Bose–Hubbard model on the diamond chain at filling 1/2

Each site of the infinite diamond chain (each hub A is linked to the next through two B sites, which share a rung) holds any number of bosons, n = b†b. An A site (1/3 of all) has 4 side bonds, and a B site has 2 side bonds and 1 rung bond.
H = −Σ_side K_ij − 2 Σ_rung K_ij + Σ u_i, with K_ij = b_i†b_j + h.c. and u = 20n(n − 1).
Bound e, the lowest energy per site at mean density ⟨n⟩ = 1/2.

Bounds and percentage ranges are rounded outwards (lower ends down, upper ends up). Gaps and other percentages come from the printed numbers.

Anderson's bound writes H as a sum of overlapping cluster Hamiltonians h, each at least its lowest level. Single bonds need no chemical potential here. Each h conserves N = Σ n, so small N can be diagonalized (levels at or near the minimum are rounded down, to certified floors). For the tail of large N, h is bounded by a sum of one-site floors, since ±K_ij ≤ n_i + n_j.
A side bond, from A to B, has h = −K₁₂ + ¼u₁ + ¼u₂. On |0, 2⟩, |1, 1⟩, |2, 0⟩ it is [10, −√2, 0; −√2, 0, −√2; 0, −√2, 10]. For N = 0…2 the lowest levels are 0, −1.0001, −0.385. For whole n the floor is 5n² − 6n ≥ 9n − 10 on A and 5n² − 6n ≥ 9n − 10 on B, so h ≥ 9N − 20, which is at least 7 from N = 3 on.
A rung bond has h = −2K₁₂ + ½(u₁ + u₂). On |1, 1⟩, |2, 0⟩ (symmetrized) it is [0, −4; −4, 20]. For N = 0…2 the lowest levels are 0, −2.0001, −0.77. For whole n the floor is 10n² − 12n ≥ 20n − 24 on each end, so h ≥ 20N − 48, which is at least 12 from N = 3 on.
So e ≥ 4/3 × (−1.0001) + 1/3 × (−2.0001) ≥ −2.001.

For the star of bonds around an A site, let h be 0.5u + 0.28n at the centre, plus the mean of 0.5u + 0.24n − 1.92K over its 4 side neighbours. For N = 0…5 the lowest levels are 0, −0.796, −1.026, −1.0277, −0.799, 0.057. For whole n the floor is 10n² − 11.64n ≥ 3n − 4.64 on the centre and 2.5n² − 2.92n ≥ 3n − 3.42 on each of 4 tips, so h ≥ 3N − 18.32, which is at least −0.32 from N = 6 on.
For the star of bonds around a B site, let h be 0.54u + 0.4n at the centre, plus the mean of 0.25u + 0.235n − 1.04K over its 2 side neighbours, plus 0.21u + 0.23n − K for its rung neighbour. For N = 0…4 the lowest levels are 0, −0.952, −1.067, −0.855, 0.27. For whole n the floor is 10.8n² − 12.44n ≥ 4.5n − 6.14 on the centre, 2.5n² − 2.9025n ≥ 4.5n − 4.9025 on each of 2 tips and 4.2n² − 4.97n ≥ 4.5n − 5.27 on one tip, so h ≥ 4.5N − 21.215, which is at least 1.285 from N = 5 on.
The stars add up to H with u replaced by u + 0.75n, so e ≥ −0.375 + 1/3 × (−1.0277) + 2/3 × (−1.067) ≥ −1.429.

Trial states bound e from above. The best Gutzwiller product of one-site states that was found has probabilities P(0), P(1), … ≈ 0.503, 0.495, 0.002, <0.001, … with |⟨b⟩| = 0.55 on A, and 0.503, 0.495, 0.002, <0.001, … with |⟨b⟩| = 0.55 on B. From its unrounded amplitudes, on-site energy 0.1059 and hopping −1.2096 give e ≤ −1.103. Products of clusters of 2 and 1 sites, holding all the rung bonds, give −1.173. Matrix-product states of bond dimension 2, 4, 8 and 12 give −1.278, −1.301, −1.304 and −1.304.

In the table, a cluster's bonds first have equal weights within a class, each with its share of its ends. Then each u, n and bond gets its own weight. The chemical potential is optimized for every entry. Sectors up to the listed N (lower for a row's smaller clusters) are certified one by one, on symmetric states, which hold the lowest level by Perron–Frobenius. A double star is a bond and every bond that touches it. A star's rim is the bonds among its tips. 'With all neighbours' adds every adjacent site, and all bonds among them. A ball of radius 2 has the sites within two steps of one, and their bonds. Gaps from the reweighted bounds to −1.304 are relative to T = 1.40, the size of the hopping energy in the matrix-product state.
clusters | sites | N ≤ | states in the largest sector | e ≥ (equal) | e ≥ (reweighted) | gap | seconds
bonds | 2, 2 | 24 | 25 | −2.001 | −2.001 | 50% | 0.1
triangles | 3 | 5 | 12 | −1.453 | −1.453 | 11% | 0.03
two triangles on one bond | 4 | 6 | 30 | −1.450 | −1.450 | 10% | 0.04
stars | 5, 4 | 8 | 53 | −1.438 | −1.429 | 8.9% | 0.2
stars with their rims | 5, 4 | 8 | 92 | −1.419 | −1.372 | 4.9% | 0.2
double stars | 6, 4 | 9 | 1211 | −1.414 | −1.375 | 5.1% | 0.8
triangles with all neighbours | 6 | 9 | 728 | −1.396 | −1.371 | 4.8% | 0.5
bonds with all neighbours | 6, 4 | 9 | 728 | −1.421 | −1.371 | 4.8% | 0.6
balls of radius 2 | 7, 8 | 11 | 3730 | −1.362 | −1.339 | 2.5% | 1

Once averaged over the lattice's symmetries, a state has the same ⟨n⟩, ⟨u⟩ and ⟨K⟩ throughout each class, and reweighting exploits that. The optimum of the equally weighted balls of radius 2 has these uncertified averages (leaving out a cluster whose bonds' best weights are nearly 0, where any missing share lies):
part | averages | its best share of the class's u or K
α: 1 A site of degree 4 | ⟨n⟩ = 0.49, ⟨u⟩ = 0.096 | 0.71
β: 4 B sites of degree 3 | ⟨n⟩ = 0.50, ⟨u⟩ = 0.104 | 0.99
γ: 2 A sites of degree 2 | ⟨n⟩ = 0.51, ⟨u⟩ = 0.107 | 0.28
4 side bonds α–β | ⟨K⟩ = 0.66 | 0.71
2 rung bonds β–β | ⟨K⟩ = 0.77 | 0.99
4 side bonds β–γ | ⟨K⟩ = 0.75 | 0.28
After reweighting, ⟨u⟩ = 0.101 on A sites, ⟨u⟩ = 0.100 on B sites, ⟨K⟩ = 0.68 on side bonds and ⟨K⟩ = 0.81 on rung bonds. Leaving the weights of n, of u or of the bonds unoptimized gives −1.343, −1.350 or −1.362. With all weights free, also making equivalent sites agree on every P(n) up to n = 4 adds nothing visible. Thus −1.339 ≤ e ≤ −1.304, and the Gutzwiller bound is too high by 14% to 17% of T.

With the hopping scaled by s, using reweighted balls of radius 2:
s | e ≥ | Gutzwiller e ≤ | its largest |⟨b⟩|
1/4 | −0.315 | −0.256 | 0.51
1/2 | −0.643 | −0.525 | 0.53
3/4 | −0.985 | −0.807 | 0.54
5/4 | −1.704 | −1.412 | 0.56
3/2 | −2.079 | −1.734 | 0.57
2 | −2.857 | −2.416 | 0.59
As e is concave in s, the true hopping energy at s = 1 is at least (−2.079 + 1.304)/0.5 = −1.55 and at most (−1.304 + 0.643)/0.5 = −1.322.